A lower bound worked in full for HPAl with Al–P–H at 165°, (3e, 3o)

The model geometry is Cs, with these bond lengths in Å: Al–P 2.18; P–H 1.46. Angle: H–P–Al 74°. From there the angle Al–P–H is set to 165°. H is the Coulomb Hamiltonian of 3 electrons in the 3 natural orbitals of a ²A″ CASSCF/cc-pVDZ solution, with 13 inner orbitals (11 a′, 2 a″) kept full.

Orbitals (Cs labels; main atomic weights):
1 (a′): on Al; Al 3s 79%, Al 3p 17%
2 (a″): P 3pπ
3 (a″): Al 3pπ

With E_pq = Σ_σ a†_pσ a_qσ, and leaving out the constant energy of the nuclei and inner orbitals, H = Σ h_pq E_pq + ½ Σ (pq|rs)(E_pq E_rs − δ_qr E_ps). The integrals below, rounded to whole millihartrees (mEh), define this finite model, whose lower bounds say nothing about the continuum. Those not related to them by permutation symmetry are zero.
h₁₁ = −881, h₂₂ = −760, h₃₃ = −667, h₂₃ = −44
(11|11) = 356, (22|22) = 389, (33|33) = 365, (11|22) = 198, (11|33) = 346, (22|33) = 208
(12|12) = 5, (13|13) = 84, (23|23) = 17
(11|23) = 29, (12|13) = 13, (22|23) = −38, (23|33) = 32

Enclose its lowest doublet energy E by a trial state and a certificate short enough to check.

Energy bounds are rounded outwards (lower ones down, upper ones up), and floors on eigenvalues and the certificate's constant are rounded down. Gaps come from the printed energies.

The determinant Φ with occupations |210⟩ has E₀ = 2h₁₁ + h₂₂ + (11|11) + 2(11|22) − (12|12) = −1775. These orthogonal functions have its spin:
E₃₁²Φ/2, with coupling to Φ (13|13) = 84, lies −2h₁₁ + 2h₃₃ − (11|11) + (33|33) − 2(11|22) + 2(22|33) + (12|12) − (23|23) = 445 above it
E₂₁E₃₁Φ, with coupling to Φ (12|13) = 13, lies −2h₁₁ + h₂₂ + h₃₃ − (11|11) + (22|22) − 2(11|22) + 2(22|33) + (12|12) − (23|23) = 376 above it
On Φ and these, H − E₀ has the lower triangle [0; 84, 445; 13, −50, 376]. The coefficients 1, −0.19, −0.06 give E ≤ −1775 − 17.2019/1.0397 ≤ −1791.54. Full CI, which is numerically exact, gives E ≤ −1791.590, so the correlation energy E₀ − E is 16.590 mEh.

On 3 electrons, H is a sum over pairs of K = (h + h′)/2 + v, where h and h′ act on the pair's two electrons and v is their repulsion. A doublet has on average 1.5 singlet and 1.5 triplet pairs. Each costs at least K's lowest eigenvalue for its spin (the D condition). The normalized pair 11 has 2×(−881)/2 + 356 = −525.0, and 12 has (−881 − 760)/2 + 198 ± 5. Here are K's blocks, as rounded lower triangles, each with a floor on its eigenvalues that was proved by exact elimination.
Singlet 11, 22, 23, 33: [−525.0; 5.0, −371.0; 18.4, −84.9, −488.5; 84.0, 17.0, 14.1, −302.0] ≥ −558.7
Singlet 12, 13: [−617.5; 20.0, −344.0] ≥ −619.0
Triplet 12, 13: [−627.5; −6.0, −512.0] ≥ −627.9
Triplet 23: −522.5
So E ≥ −1.5×619.0 − 1.5×627.9 ≥ −1870.4, a gap of 475% of the correlation energy.

Holes give the Q condition. The full shell has the Fock elements F₁₁ = −881 + 356 + 2×198 − 5 + 2×346 − 84 = 474, F₂₂ = −760 + 389 + 2×198 − 5 + 2×208 − 17 = 419, F₃₃ = −667 + 365 + 2×346 − 84 + 2×208 − 17 = 705 and F₂₃ = −5, and the energy tr(h + F) = −710. Its 3 holes have −F for h and the same repulsion, and form 1.5 singlet and 1.5 triplet pairs.
Singlet 11, 22, 23, 33: [−118.0; 5.0, −30.0; 18.4, −50.2, −337.0; 84.0, 17.0, 48.8, −340.0] ≥ −401.9
Singlet 12, 13: [−243.5; 44.5, −159.5] ≥ −262.7
Triplet 12, 13: [−253.5; 18.5, −327.5] ≥ −331.9
Triplet 23: −371.0
So E ≥ −710 − 1.5×401.9 − 1.5×371.0 ≥ −1869.4, a gap of 469%.

Subtracting squares first does better. Let γ_pq = ⟨E_pq⟩ and Γ_pq,rs = Σ_στ ⟨a†_pσ a†_qτ a_sτ a_rσ⟩ = Γ_qp,sr = Γ_rs,pq in a real state, so that ⟨H⟩ = Σ h_pq γ_pq + ½ Σ (pr|qs) Γ_pq,rs. ‖B‖² is ⟨B†B⟩ summed over any spin components, and P†_pq = a†_p↑a†_q↓ + a†_q↑a†_p↓ (one term if p = q).
s₁ = ‖P†₁₁ + 0.19P†₃₃ + 0.05P†₂₃‖² = 1.0411 − γ₁₁ − 0.0025γ₂₂ − 0.0386γ₃₃ − 0.019γ₂₃ + 0.5Γ₁₁,₁₁ + 0.0025Γ₂₃,₂₃ + 0.0025Γ₂₃,₃₂ + 0.01805Γ₃₃,₃₃ + 0.1Γ₁₁,₂₃ + 0.19Γ₁₁,₃₃ + 0.019Γ₂₃,₃₃
s₂ = ‖P†₁₃ + 0.74P†₁₂‖² = 3.0952 − 1.5476γ₁₁ − 0.5476γ₂₂ − γ₃₃ − 1.48γ₂₃ + 0.5476Γ₁₂,₁₂ + 0.5476Γ₁₂,₂₁ + Γ₁₃,₁₃ + Γ₁₃,₃₁ + 1.48Γ₁₂,₁₃ + 1.48Γ₁₂,₃₁
s₃ = ‖P†₂₂ + 0.21P†₁₁‖² = 1.0441 − 0.0441γ₁₁ − γ₂₂ + 0.02205Γ₁₁,₁₁ + 0.5Γ₂₂,₂₂ + 0.21Γ₁₁,₂₂

In ⟨H⟩ − 201.2s₁ − 13.7s₂ − 8.3s₃, these coefficients change:
constant: −1.0411×201.2 − 3.0952×13.7 − 1.0441×8.3 ≥ −260.54
γ₁₁: −881 + 201.2 + 1.5476×13.7 + 0.0441×8.3 ≈ −658.23
γ₂₂: −760 + 0.0025×201.2 + 0.5476×13.7 + 8.3 ≈ −743.69
γ₃₃: −667 + 0.0386×201.2 + 13.7 ≈ −645.53
γ₂₃: −88 + 0.019×201.2 + 1.48×13.7 ≈ −63.9
Γ₁₁,₁₁: 178 − 0.5×201.2 − 0.02205×8.3 ≈ 77.22
Γ₁₂,₁₂: 198 − 0.5476×13.7 ≈ 190.5
Γ₁₂,₂₁: 5 − 0.5476×13.7 ≈ −2.5
Γ₁₃,₁₃: 346 − 13.7 = 332.3
Γ₁₃,₃₁: 84 − 13.7 = 70.3
Γ₂₂,₂₂: 194.5 − 0.5×8.3 = 190.35
Γ₂₃,₂₃: 208 − 0.0025×201.2 ≈ 207.5
Γ₂₃,₃₂: 17 − 0.0025×201.2 ≈ 16.5
Γ₃₃,₃₃: 182.5 − 0.01805×201.2 ≈ 178.87
Γ₁₁,₂₂: 5 − 0.21×8.3 ≈ 3.26
Γ₁₁,₂₃: 26 − 0.1×201.2 = 5.88
Γ₁₁,₃₃: 84 − 0.19×201.2 ≈ 45.77
Γ₁₂,₁₃: 58 − 1.48×13.7 ≈ 37.72
Γ₁₂,₃₁: 26 − 1.48×13.7 ≈ 5.72
Γ₂₃,₃₃: 64 − 0.019×201.2 ≈ 60.18
Sharing each, unrounded, among its equal moments gives new integrals, and a new K.
Singlet 11, 22, 23, 33: [−503.80; 3.26, −362.99; 4.16, −76.33, −470.62; 45.77, 17.00, 19.96, −287.80] ≥ −513.11
Singlet 12, 13: [−512.97; 5.75, −249.28] ≥ −513.10
Triplet 12, 13: [−507.96; 0.02, −389.88] ≥ −507.97
Triplet 23: at least −503.62
So E ≥ −260.54 − 1.5×513.11 − 1.5×507.97 = −1792.16, a gap of 3.4%, and with the short trial state −1792.16 ≤ E ≤ −1791.54.

What each square buys, with the weights optimized afresh each time:
square | E ≥ with those up to it | E ≥ with all but it
s₁ | −1796.8 | −1808.4
s₂ | −1794.7 | −1796.3
s₃ | −1792.2 | −1794.7

A semidefinite program over all squares of aa, a†a† and a†a (DQG) certifies −1791.823 (a gap of 1.4%, in 0.01 s). Adding T1 and T2′, the sums of two squares of cubic operators whose three-electron terms cancel, gives −1791.591 (exact but for rounding).